Free energy of the spin-½ XXZ model on the stacked square–octagon lattice with two types of bond at T = 6

The infinite stacked square–octagon lattice has sites A, B, C and D in each cell (x,y,z). With a bare letter meaning cell 0, the bonds of type 1 are the translates of A–B, A–C, A–D(0,−1,0), B–C(−1,0,0), B–D and C–D; those of type 2 are the translates of A–A(0,0,1), B–B(0,0,1), C–C(0,0,1) and D–D(0,0,1). Each site has Pauli matrices X, Y, Z, and H is the sum of −XᵢXⱼ − YᵢYⱼ + 2 ZᵢZⱼ over bonds of type 1 and (1/2) XᵢXⱼ + (1/2) YᵢYⱼ − ZᵢZⱼ over bonds of type 2. Bound f = −T ln tr e^(−H/T) per site.

Bounds are rounded outwards (lower ones down, upper ones up). Gaps and their scale Δ come from the printed numbers, and Δ is rounded up.

Cover the lattice with copies of a tile of N sites. The product of their Gibbs states gives Nf ≤ −T ln tr e^(−H_tile/T) + ⟨cut bonds⟩ (Gibbs–Bogoliubov).

The tile 1 = A, 2 = B, 3 = C, 4 = D has these levels, with Sᶻ = ΣZᵢ/2.
Sᶻ = 0: on ↑↑↓↓, ↑↓↑↓, ↑↓↓↑, ↓↑↑↓, ↓↑↓↑, ↓↓↑↑, [0, 0, −2, −2, 0, 0; 0, 0, −2, −2, 0, 0; −2, −2, −8, 0, −2, −2; −2, −2, 0, −8, −2, −2; 0, 0, −2, −2, 0, 0; 0, 0, −2, −2, 0, 0] gives −4 − 4√3, −8, 0 (×3), −4 + 4√3
Sᶻ = ±1: on ↑↑↑↓, ↑↑↓↑, ↑↓↑↑, ↓↑↑↑, [0, −2, −2, 0; −2, 0, 0, −2; −2, 0, 0, −2; 0, −2, −2, 0] gives −4, 0 (×2), 4
Sᶻ = ±2: 8
The trace is e^(1.82137) + e^(4/3) + 2e^(2/3) + 7 + e^(−0.4880) + 2e^(−2/3) + 2e^(−4/3) ≈ 23.037, and the cut bonds average zero, so f ≤ −4.7056.

These are the bounds from the tiles found to keep the most squared coupling, with times that leave out that search.
N | bonds kept | f ≤ | time
4 | 4 of 10 | −4.7056 | 0.01 s
8 | 12 of 20 | −4.7695 | 0.02 s
12 | 20 of 30 | −4.7908 | 1 s

Now order the sites by z, then y, then x, then letter. Give each a shield, a few earlier sites, and let h be its bonds to earlier sites. By strong subadditivity, f is at least the mean over sites of ⟨h⟩ − T[S(site and shield) − S(shield)]. Each term alone is at least −T ln λmax(R), where R is e^(−h/T) traced over the site.
A has the earlier neighbours D(0,−1,0), A(0,0,−1), and R has eigenvalues 2.116 (×2), 2.288, 2.410. Its shield then grows by C(−1,0,0), C(0,0,−1), B(0,0,−1).
B has the earlier neighbours A, C(−1,0,0), B(0,0,−1), and R has eigenvalues 2.040 (×2), 2.316 (×2), 2.439 (×2), 2.950 (×2). Its shield then grows by D(0,0,−1), A(0,1,−1).
C has the earlier neighbours A, C(0,0,−1), and R has eigenvalues 2.116 (×2), 2.288, 2.410. Its shield then grows by B, B(1,0,−1), D(0,0,−1).
D has the earlier neighbours C, B, D(0,0,−1), and R has eigenvalues 2.040 (×2), 2.316 (×2), 2.439 (×2), 2.950 (×2). Its shield then grows by A(0,1,−1), C(0,1,−1).
So −(3/2) ln(2.410 × 2.950 × 2.410 × 2.950) gives f ≥ −5.89. The Markov entropy decomposition instead minimizes that mean over density matrices that agree wherever their images under H's symmetries overlap, with shields grown to k sites. Its gap to the best tiling's f ≤ −4.7908 is given relative to Δ = 1.06, the most that the best lower bound lets f lie below −T ln 2.
k | unknown averages | f ≥ | gap/Δ | time
2 | 33 | −5.5776 | 74% | 0.4 s
3 | 61 | −5.4088 | 58% | 0.4 s
4 | 187 | −5.2660 | 45% | 0.8 s
5 | 844 | −5.2136 | 40% | 6 s

These are some uncertified averages in the density matrices that attain those bounds, with a dash where none of them holds the sites.
average | k = 2 | k = 3 | k = 5
⟨XX⟩ on A, B | 0.148 | 0.178 | 0.178
⟨ZZ⟩ on A, B | −0.565 | −0.503 | −0.475
⟨XX⟩ on A, D(0,−1,0) | 0.142 | 0.156 | 0.172
⟨ZZ⟩ on A, D(0,−1,0) | −0.563 | −0.523 | −0.491
⟨XX⟩ on A, A(0,0,1) | −0.037 | −0.044 | −0.055
⟨ZZ⟩ on A, A(0,0,1) | 0.540 | 0.506 | 0.331
⟨ZZ⟩ on A, C(−1,0,0) | 0.880 | 0.518 | 0.435
⟨ZZ⟩ on D(0,−1,0), A(0,0,−1) | −0.915 | −0.817 | −0.354
⟨ZZ⟩ on D(0,−1,0), C(−1,0,0) | – | −0.845 | −0.721

With translations as the only lattice symmetry, k = 4 gives −5.3213. For comparison, the high-temperature series −T ln 2 − (21/4)T⁻¹ − (11/4)T⁻² + (153/32)T⁻³ is no bound. It is set beside the bounds on f here.
T | k = 4 ≥ | tiles ≤ | series
24 | −16.864 | −16.784 | −16.859
12 | −8.804 | −8.622 | −8.772
6 | −5.266 | −4.790 | −5.088
3 | −4.387 | −3.361 | −3.958
3/2 | −4.415 | −3.089 | −4.345